Is there a complete gap above band 4 of a rectangular lattice with plane group pg?

An atom in the infinite continuum has H = −∇² + V with

V = 2 cos x + 3 sin x cos y + 3 cos x sin 2y.

The coordinates are the phases bᵢ·r of the cell's reciprocal basis, so ∇² = ∂x² + 0.5∂y², with energies in units of ħ²b₁²/2m. Reciprocal vectors G = (h, j) have integer entries, and |G|² = h² + 0.5j². Bound Δ = min E₅(k) − max E₄(k), over the whole Brillouin zone of the primitive cell.

Bounds are rounded outwards (lower ones down, upper ones up), and squared distances are rounded up. Percentages and bounds on Δ come from the printed numbers, unless marked “before rounding” or “by slope”.

Term by term V ≥ −(2×1 + 3×1 + 3×1) = −8, and subdividing the cell proves V ≥ v = −5.47. Treated as separate oscillators (uncertified), the wells give Δ ≈ 0.92.

well at (in units of π) | per primitive cell | V | curvatures κ | quanta √(2κ) | lowest level
(1.14, 0.23) | 2 | −5.46 | 4.13, 7.20 | 2.87, 3.79 | −2.13

Symmetry and time reversal leave 1/4 of the zone, a quadrilateral with corners Γ = (0, 0), Y = (0, 1/2), X = (1/2, 0) and S = (1/2, 1/2), where |k|² ≤ 3/8. Plane waves up to a cutoff give upper bounds. On the rest H(k) ≥ d(G) = (|G| − |k|max)² − 5.47. If every d exceeds 0.5, subtracting Σ V|G⟩⟨G|V/(d − 0.5) over them (Schur) gives a lower matrix, whose levels below 0.5 are lower bounds at every k. Where a coarse search puts the edges, the two matrices give:

G² up to | waves | least d | E₄ at Γ | E₅ at X
2 | 11 | (√3 − 0.612)² − 5.47 ≈ −4.2 | ≤ 0.008, no lower bound | ≤ 1.221, no lower bound
5.5 | 27 | (√6 − 0.612)² − 5.47 ≈ −2.1 | ≤ −0.422, no lower bound | ≤ 0.383, no lower bound
11 | 51 | (√12 − 0.612)² − 5.47 ≈ 2.7 | [−0.607, −0.563] | [0.076, 0.149]
22 | 101 | (√24 − 0.612)² − 5.47 ≈ 12.9 | [−0.57178, −0.57163] | [0.12807, 0.12870]
40.5 | 183 | (√41 − 0.612)² − 5.47 ≈ 28.1 | [−0.571712, −0.571711] | [0.128299, 0.128301]

With 183 waves, the symmetry points and corners show that Δ ≤ 0.129 + 0.572 = 0.701:

k | levels for V = 0 | lower bands, roughly | E₄ | E₅
Γ | 0, 1/2 (×2), 1 (×2) | −2.52, −2.48, −0.89 | [−0.572, −0.571] | [0.144, 0.145]
Y | 1/8 (×2), 9/8 (×6) | −2.50, −2.50, −0.76 | [−0.756, −0.755] | [0.383, 0.384]
X | 1/4 (×2), 3/4 (×4) | −2.52, −2.48, −0.89 | [−0.577, −0.576] | [0.128, 0.129]
S | 3/8 (×4), 11/8 (×4) | −2.50, −2.50, −0.76 | [−0.759, −0.758] | [0.422, 0.423]

In between, use that H(k) − |k|² is affine in k. Cut the domain into six cells and freeze the four lowest states of each centre. Their top Ritz value is at least E₄ and convex in k, so the corners prove E₄ ≤ −0.477:

corners | top Ritz value there
Γ, (0, 1/4), (1/4, 1/4) | −0.515, −0.614, −0.582
Γ, (1/4, 0), (1/4, 1/4) | −0.513, −0.550, −0.582
(0, 1/4), Y, (1/4, 1/4) | −0.618, −0.717, −0.589
(1/4, 0), X, (1/4, 1/4) | −0.550, −0.519, −0.583
(1/4, 1/4), Y, S | −0.614, −0.651, −0.656
(1/4, 1/4), X, S | −0.595, −0.477, −0.687

For E₅, cut the domain afresh, and in each cell add to the lower matrix a large multiple of the projector on the centre's four lowest states. That has rank four, so the least eigenvalue μ is still at most E₅. For any point c, μ − |k − c|² is concave in k, so its least value at the corners bounds the whole cell. With rounded entries this gives E₅ ≥ 0.065:

corners | μ there | c | squared distance to c | least difference
Γ, Y, (1/4, 1/4) | 0.065, 0.323, 0.198 | Γ | 0, 0.125, 0.094 | 0.065
Γ, (1/4, 0), (1/4, 1/4) | 0.114, 0.120, 0.177 | (0.11, 0) | 0.013, 0.020, 0.051 | 0.100
(1/4, 0), X, (1/4, 1/4) | 0.119, 0.097, 0.182 | (0.42, 0) | 0.029, 0.007, 0.061 | 0.090
(1/4, 1/4), Y, S | 0.204, 0.299, 0.340 | (1/4, 1/4) | 0, 0.094, 0.094 | 0.204
(1/4, 1/4), X, (1/2, 1/4) | 0.193, 0.085, 0.207 | X | 0.094, 0, 0.032 | 0.085
(1/4, 1/4), (1/2, 1/4), S | 0.190, 0.210, 0.389 | (0.34, 0.25) | 0.009, 0.026, 0.057 | 0.181

Conversely, E₄ ≥ −0.571712 at Γ and E₅ ≤ 0.128301 at X, so Δ ≤ 0.700013. The slack is the distance to that, as a share of its size. Now bisect the worst cell repeatedly, each half keeping its parent's bound if that is better. Here the corner values and distances aren't rounded. For comparison, the last column uses only that √(E + 5.47) has slope at most 1 in k, with at least as many cells.

cells | max E₄ ≤ | min E₅ ≥ | Δ ≥ | slack | time | Δ ≥, by slope
2 + 2 | −0.354 | −0.017 | 0.337 | 52% | 0.2 s | −2.461
6 + 6 | −0.477 | 0.065 | 0.542 | 23% | 0.6 s | −0.937
24 + 24 | −0.562 | 0.123 | 0.685 | 2.1% | 2.2 s | −0.143
100 + 100 | −0.571667 | 0.128299 | 0.699966 | 0.0067% | 9.6 s | 0.311

So 0.699966 ≤ Δ ≤ 0.700013, and the gap is complete. Before rounding, the cutoff's uncertainty in the two levels behind the upper bound makes up 2.1% of this interval. Discarding the cells whose bounds rule them out puts the maximum within 0.13 of Γ and the minimum within 0.0061 of X, up to symmetry, so the gap is indirect. The oscillator estimate is about 1.3 times the gap.

The same proof at other depths gives:

V scaled by | max E₄ | min E₅ | Δ
0.25 | [0.899, 0.900] | [0.751, 0.753] | [−0.149, −0.146]
0.5 | [0.535, 0.536] | [0.793, 0.794] | [0.257, 0.259]
0.75 | [0.022, 0.026] | [0.562, 0.564] | [0.536, 0.542]
1 | [−0.571712, −0.571667] | [0.128299, 0.128301] | [0.699966, 0.700013]

The gap opens between 0.25 and 0.5 times this depth.